A correlation in the three-state Potts ferromagnet on the honeycomb lattice with two types of bond

The infinite honeycomb lattice has sites A to F in each cell (x,y). With a bare letter meaning cell 0, the bonds of type 1 are the translates of A–B, A–F(0,−1), B–E(1,−1), C–D(−1,0), C–E and D–F; those of type 2 are the translates of A–C, B–D and E–F. Each site has one of the colours a, b, c, and δᵢⱼ is 1 for equal colours and 0 otherwise. The Boltzmann weight has a factor (3/2)^δᵢⱼ for each bond of type 1 and 5^δᵢⱼ for each bond of type 2. Bound ⟨δᵢⱼ⟩ on sites A and B, averaged over the lattice's symmetries, in any periodic Gibbs state.

Bounds are rounded outwards (lower ones down, upper ones up), and the gaps between them come from the printed numbers.

Averaging over lattice symmetries and permuting the colours keeps a state Gibbs. In a Gibbs state any finite set of free sites has Boltzmann probabilities given its boundary (the Dobrushin–Lanford–Ruelle equations), but the boundary's distribution is unknown. So any quantity's average lies between its least and greatest conditional mean, and terms that average to zero by symmetry may be added to it first. The tables give these conditional means, with one boundary state for each distinct row of means, and in each ⟨X⟩ is the wanted average.

Let site 0 = A be free, with the boundary 1 = B, 2 = F(0,−1), 3 = C. Take X = (δ₀₁ + δ₀₂)/2.
boundary | odds a:b:c | X
aaa | 45:4:4 | 45/53
aab | 9:20:4 | 3/11
aba | 15:3:2 | 9/20
abc | 3:3:10 | 3/16
X is least at abc, so ⟨X⟩ ≥ 3/16. X is greatest at aaa, so ⟨X⟩ ≤ 45/53.

Let sites 0 = A and 1 = C be free, with the boundary 2 = B, 3 = F(0,−1), 4 = D(−1,0), 5 = E. Take X = (δ₀₂ + δ₀₃ + δ₁₄ + δ₁₅)/4.
boundary | X
aaaa | 159/247
aaab | 103/216
aabb | 297/641
aabc | 243/608
abab | 15/38
abac | 27/74
X is least at abac, so ⟨X⟩ ≥ 27/74. X is greatest at aaaa, so ⟨X⟩ ≤ 159/247.

Let sites 0 = A, 1 = B and 2 = C be free, with the boundary 3 = F(0,−1), 4 = E(1,−1), 5 = D, 6 = D(−1,0), 7 = E. Take X = δ₀₁, Y = δ₀₅, V = δ₁₂ and W = (δ₀₃ + δ₁₄ + δ₂₆ + δ₂₇)/4. By symmetry ⟨Y⟩ = ⟨V⟩ and ⟨X⟩ = ⟨W⟩.
boundary | X | Y | V | W | X − (3/5)(Y − V) − (1/5)(X − W) | X − (6/5)(Y − V) + (2/15)(X − W)
aaaaa | 0.5798 | 0.6148 | 0.5687 | 0.6699 | 0.570 | 0.512
aaaab | 261/505 | 53/101 | 0.4596 | 0.5290 | 0.480 | 0.437
aaabb | 0.4525 | 0.4327 | 0.3480 | 0.5435 | 0.420 | 0.339
aaabc | 165/359 | 159/359 | 0.360 | 0.476 | 0.413 | 0.358
aabaa | 0.381 | 80/303 | 0.335 | 0.474 | 0.442 | 0.454
aabab | 0.420 | 0.348 | 0.399 | 0.356 | 0.438 | 0.490
aabac | 87/227 | 64/227 | 0.334 | 0.351 | 0.408 | 0.450
aabbb | 0.4644 | 0.4408 | 0.4736 | 0.3983 | 0.471 | 0.5126
aabbc | 13/31 | 100/279 | 293/744 | 0.318 | 0.420 | 0.475
aabcc | 0.377 | 0.284 | 0.318 | 0.381 | 0.398 | 0.417
abaaa | 192/355 | 212/355 | 0.523 | 0.503 | 0.489 | 0.457
abaab | 294/593 | 300/593 | 0.445 | 0.371 | 0.434 | 0.439
abaac | 291/592 | 75/148 | 0.437 | 0.369 | 0.425 | 0.424
ababb | 144/319 | 12/29 | 32/87 | 0.396 | 0.413 | 0.404
ababc | 51/113 | 48/113 | 83/226 | 0.3246 | 0.391 | 0.399
abacc | 420/953 | 396/953 | 332/953 | 0.3907 | 0.3904 | 0.367
abbaa | 0.346 | 0.280 | 0.294 | 0.605 | 0.406 | 0.328
abbab | 294/725 | 53/145 | 0.393 | 0.496 | 0.440 | 0.426
abbac | 255/712 | 53/178 | 879/2848 | 2769/5696 | 2223/5696 | 0.354
abbbb | 0.4714 | 0.4598 | 0.5029 | 45/82 | 0.513 | 0.5128
abbbc | 97/235 | 53/141 | 0.3993 | 0.4622 | 0.437 | 0.434
abbcc | 0.359 | 0.299 | 0.303 | 0.520 | 0.394 | 0.342
abcaa | 0.3561 | 0.2665 | 0.3063 | 0.4618 | 0.401 | 0.390
abcab | 42/113 | 32/113 | 0.3270 | 0.3445 | 0.393 | 0.428
abcac | 21/52 | 50/143 | 0.384 | 0.348 | 0.413 | 0.453
abcbb | 196/517 | 40/141 | 0.334 | 0.382 | 0.410 | 0.439
abcbc | 231/557 | 200/557 | 0.3977 | 0.3158 | 0.418 | 0.474
abccc | 0.4557 | 0.4423 | 0.4699 | 0.3940 | 0.460 | 0.497
X − (3/5)(Y − V) − (1/5)(X − W) is least at abbac, so ⟨X⟩ ≥ 2223/5696. X − (6/5)(Y − V) + (2/15)(X − W) is greatest at abbbb, so ⟨X⟩ ≤ 0.5128.

Using every such identity gives a linear program for the boundary states' probabilities. Each row below adds one set of free sites, which replaces any that it contains. Gaps are relative to |⟨δᵢⱼ⟩ − 1/3|, the distance from random states, which is 0.098 at the Monte Carlo estimate ⟨δᵢⱼ⟩ ≈ 0.431.
region added | unknowns | ⟨δᵢⱼ⟩ ≥ | ⟨δᵢⱼ⟩ ≤ | gap | time
each single site | 4 | 0.187 | 0.850 | 677% | <0.01 s
A, B | 10 | 0.286 | 0.708 | 431% | <0.01 s
A, C | 18 | 0.374 | 0.537 | 166% | 0.01 s
E(1,−1), A, B | 33 | 0.382 | 0.535 | 156% | 0.02 s
A, B, C | 66 | 0.403 | 0.495 | 94% | 0.05 s
C(1,−1), E(1,−1), A, B | 111 | 0.403 | 0.483 | 82% | 0.1 s
D(0,−1), C(1,−1), E(1,−1), A, B | 111 | 0.403 | 0.483 | 82% | 0.3 s
D(0,−1), F(0,−1), C(1,−1), E(1,−1), A, B | 63 | 0.403 | 0.483 | 82% | 0.2 s

In row 6, the range is [0.262, 0.708] from one region and its own symmetries alone, the same with identities between single sites and [0.403, 0.484] with those between pairs. The largest shifts, in total variation, that each neighbour alone can cause in a site's distribution sum to as much as 2×19/132 + 3/5 ≈ 0.888, so Dobrushin's criterion proves the Gibbs state unique. With the weight (3/2)^(δᵢⱼ) changed to w^(δᵢⱼ), row 6 gives [0.357, 0.375] at w = 8/7, [0.373, 0.407] at w = 5/4, [0.447, 0.626] at w = 2 and [0.509, 0.818] at w = 3.